A waveguide of width 3 with one bulge

x | 0 | 4 | 10 | 11 | 14 | 16 | 22 | 23 | 24 | 30 | 36 | 38 | 39
ceiling | 3 | 5 | 2 | 1 | 2 | 3 | 3 | 1 | 3 | 3 | 1 | 1 | 3
floor | 0 | 0 | 0 | 0 | 0 | 0 | 0 | 0 | 0 | 0 | 0 | 0 | 0

Two hard walls run straight between these heights, and level beyond them. Bound the eigenvalues λₙ of −∇² below the continuum.

Bounds are rounded outwards (lower ones down, upper ones up), and all levels with the potential V are rounded down. Gaps and percentages come from the printed numbers.

The continuum's edge is π²/9 = 1.096623. A cross-section of width w costs at least V = π²/w², so the lowest level of −f″ + Vf is a lower bound. Trial states f(x) times the local transverse ground state instead see W = V + (π²(a² + ab + b²)/3 + (a − b)²/4)/w², where a and b are the floor's and ceiling's slopes. So every level of −f″ + Wf is an upper bound (Born–Huang).

x | w | a, b | Ww²
0 to 4 | 3 to 5 | 0, 1/2 | 13π²/12 + 1/16 = 10.75
4 to 10 | 5 to 2 | 0, −1/2 | 13π²/12 + 1/16 = 10.75
10 to 11 | 2 to 1 | 0, −1 | 4π²/3 + 1/4 = 13.41
11 to 14 | 1 to 2 | 0, 1/3 | 28π²/27 + 1/36 = 10.26
14 to 16 | 2 to 3 | 0, 1/2 | 13π²/12 + 1/16 = 10.75
16 to 22 | 3 | 0, 0 | π² = 9.870
22 to 23 | 3 to 1 | 0, −2 | 7π²/3 + 1 = 24.03
23 to 24 | 1 to 3 | 0, 2 | 7π²/3 + 1 = 24.03
24 to 30 | 3 | 0, 0 | π² = 9.870
30 to 36 | 3 to 1 | 0, −1/3 | 28π²/27 + 1/36 = 10.26
36 to 38 | 1 | 0, 0 | π² = 9.870
38 to 39 | 1 to 3 | 0, 2 | 7π²/3 + 1 = 24.03

At the energy edge − κ², the solution that decays on the left starts with f′/f = κ. By Sturm, a level lies lower exactly if f has a node or ends with f′/f < −κ. In unit steps, integrate with each step's least V at κ = 0.72, and with its largest W at κ = 0.57. The integration carries unrounded values.

to x | w there | least V | f′/f | largest W | f′/f
1 | 7/2 | 0.806 | 0.558 | 1.195 | 0.628
2 | 4 | 0.617 | 0.384 | 0.878 | 0.455
3 | 9/2 | 0.487 | 0.208 | 0.672 | 0.239
4 | 5 | 0.395 | 0.010 | 0.531 | −0.018
5 | 9/2 | 0.395 | −0.183 | 0.531 | −0.286
6 | 4 | 0.487 | −0.341 | 0.672 | −0.552
7 | 7/2 | 0.617 | −0.458 | 0.878 | −0.963
8 | 3 | 0.806 | −0.428 | 1.195 | −3.851
9 | 5/2 | 1.097 | 0.025 | 1.721 | node
10 | 2 | 1.579 | 0.773 | 2.689 | –
11 | 1 | 2.467 | 1.326 | 13.409 | –
12 | 4/3 | 5.552 | 2.217 | 10.263 | –
13 | 5/3 | 3.553 | 1.739 | 5.773 | –
14 | 2 | 2.467 | 1.395 | 3.695 | –
15 | 5/2 | 1.579 | 1.046 | 2.689 | –
16 | 3 | 1.097 | 0.786 | 1.721 | –
17 | 3 | 1.097 | 0.735 | 1.097 | –
18 | 3 | 1.097 | 0.724 | 1.097 | –
19 | 3 | 1.097 | 0.721 | 1.097 | –
20 | 3 | 1.097 | 0.720 | 1.097 | –
21 | 3 | 1.097 | 0.720 | 1.097 | –
22 | 3 | 1.097 | 0.720 | 1.097 | –
23 | 1 | 1.097 | 0.720 | 24.029 | –
24 | 3 | 1.097 | 0.720 | 24.029 | –
25 | 3 | 1.097 | 0.720 | 1.097 | –
26 | 3 | 1.097 | 0.720 | 1.097 | –
27 | 3 | 1.097 | 0.720 | 1.097 | –
28 | 3 | 1.097 | 0.720 | 1.097 | –
29 | 3 | 1.097 | 0.720 | 1.097 | –
30 | 3 | 1.097 | 0.720 | 1.097 | –
31 | 8/3 | 1.097 | 0.720 | 1.443 | –
32 | 7/3 | 1.388 | 0.867 | 1.885 | –
33 | 2 | 1.813 | 1.082 | 2.566 | –
34 | 5/3 | 2.467 | 1.354 | 3.695 | –
35 | 4/3 | 3.553 | 1.712 | 5.773 | –
36 | 1 | 5.552 | 2.223 | 10.263 | –
37 | 1 | 9.870 | 3.046 | 9.870 | –
38 | 1 | 9.870 | 3.048 | 9.870 | –
39 | 3 | 1.097 | 0.967 | 24.029 | –

The first ends above −0.72 with no node, so no level is below 0.5782. The second has a node, so λ₁ ≤ 0.7718. These and finer steps give these levels, where with V only the first is a bound:

step | levels with V | with W
1 | 0.5841, 0.9484 | 0.7658
1/4 | 0.6232, 1.0071 | 0.7033, 1.09170
1/32 | 0.6363, 1.0250 | 0.6878, 1.0783

Cutting off a lead 1.5 widths down with a Robin wall of coefficient κ leaves a tail that costs at least its threshold minus κ². So λₙ is at least the smaller of that and the cut region's n-th level, which finite elements bound by Lehmann–Goerisch. The same functions, with tails that decay at the rate κ, give upper bounds. Binding is the edge minus the upper bound.

n | κ | lower | upper | binding/edge | gap/binding
1 | 0.6521 | 0.671211 | 0.671212 | 38.8% | 0.00024%
2 | 0.1778 | 1.06498 | 1.06499 | 2.88% | 0.032%

Neumann cuts at x = 0 and 39 leave level 3 at or above 1.230, so exactly two levels lie below the edge. Of the binding energies of the first two, in steps of 1/32, V gives 108% and 226%, and W gives 96% and 58%.